A biaxial molecular magnet of spin 10 in a field along its hard axis: bounds from sums of squares

A giant spin has the anisotropy D S_z² + E′(S_x² − S_y²), with D = 1 and E′ = 0.1, so that y is its easy axis and z its hard one. The Zeeman field is (0, 0, 2). On the 21 states of S = 10, with [S_x, S_y] = iS_z,
H = 0.1 S_x² − 0.1 S_y² + S_z² − 2 S_z.
Bound the lowest eigenvalue E.

Bounds are rounded outwards (lower ones down, upper ones up). Gaps and percentages come from the printed numbers, unless stated otherwise.

A coherent state along the unit vector n has ⟨S_x²⟩ = 95 n_x² + 5, so ⟨H⟩ = 9.5 n_x² − 9.5 n_y² + 95 n_z² − 20 n_z + 5. At n = (0, √0.99, 0.1), E ≤ −5.45. At the unrounded minimum the curvatures of ⟨H⟩/S are 3.800 and 20.71, so harmonic fluctuations would lower its −5.457 by (√20.71 − √3.800)²/4, to −7.149 (uncertified). With m the projection on the unrounded best n, the states m = 9 and 8 lie 12.3 and 23.2 above m = 10, and |⟨10|H|8⟩| ≈ 6.13. Mixing m ≥ 8 gives E ≤ −6.978, m ≥ 6 gives E ≤ −7.264, m ≥ 2 gives E ≤ −7.337 and m ≥ −6 gives E ≤ −7.341.

Berezin–Lieb. H is an integral over coherent-state projectors, which resolve the identity, of a function found by S_x → 11 n_x and S_x² → 11·11.5 n_x² − 5.5. So E is at least that function's minimum on the sphere. The function is 12.65 n_x² − 12.65 n_y² + 126.5 n_z² − 22 n_z − 5.5. Adding 12.65 (n² − 1) and completing squares, E ≥ −5.5 − 12.65 − 11²/139.15 ≥ −19.02.

Real squares. Adding 0.1 times the Casimir S_x² + S_y² + S_z² = 110 gives H + 11 = 0.2 S_x² + 1.1 S_z² − 2 S_z. Completing each square, E ≥ −11 − 1²/1.1 ≥ −11.91. Equality would need the sharp values S_x = 0 and S_z ≈ 0.909, against ΔS_x ΔS_y ≥ |⟨S_z⟩|/2 ≈ 0.4545. Complex squares A†A, with A linear in the spin, could also use the commutators, but here the best of them give only −11.91.

Diagonalization gives E ≤ −7.34483, which is about 1.89 below the best coherent state's −5.457. Gaps are shares of that 1.89. The harmonic estimate is too high by 10%. The best sums of squares of polynomials of degree d in the spin give these bounds, beside the (uncertified) moments of their dual solutions. Each row has its own certificate, which isn't printed.
d | operators | E ≥ | gap | ⟨S_x²⟩ | ⟨S_y²⟩ | ⟨S_z²⟩ | ⟨S_z⟩ | time
1 | 4 | −11.90872 | 241% | 0.002 | 109.17 | 0.83 | 0.91 | 30 ms
2 | 9 | −7.54044 | 10% | 12.78 | 94.72 | 2.50 | 0.92 | 70 ms
3 | 16 | −7.35656 | 0.62% | 12.26 | 94.97 | 2.77 | 0.93 | 0.2 s
4 | 25 | −7.34583 | 0.053% | 12.16 | 95.04 | 2.80 | 0.93 | 0.5 s
exact | – | −7.34484 | – | 12.16 | 95.04 | 2.80 | 0.93 | –

For other spins, with the linear terms multiplied by S/10, the energy, that scale and each method's gap are below. The row S = 10 uses the figures above, and the others unrounded ones.
S | E ≤ | scale | Berezin–Lieb | real squares | d = 1 | d = 2
5/2 | −0.07 | 0.757 | 412% | 113% | 113% | 7.8%
5 | −1.01 | 1.02 | 599% | 217% | 217% | 21%
10 | −7.34 | 1.89 | 618% | 242% | 241% | 10%
20 | −36.39 | 3.66 | 623% | 253% | 253% | 5.1%
40 | −159.95 | 7.23 | 624% | 257% | 257% | 2.5%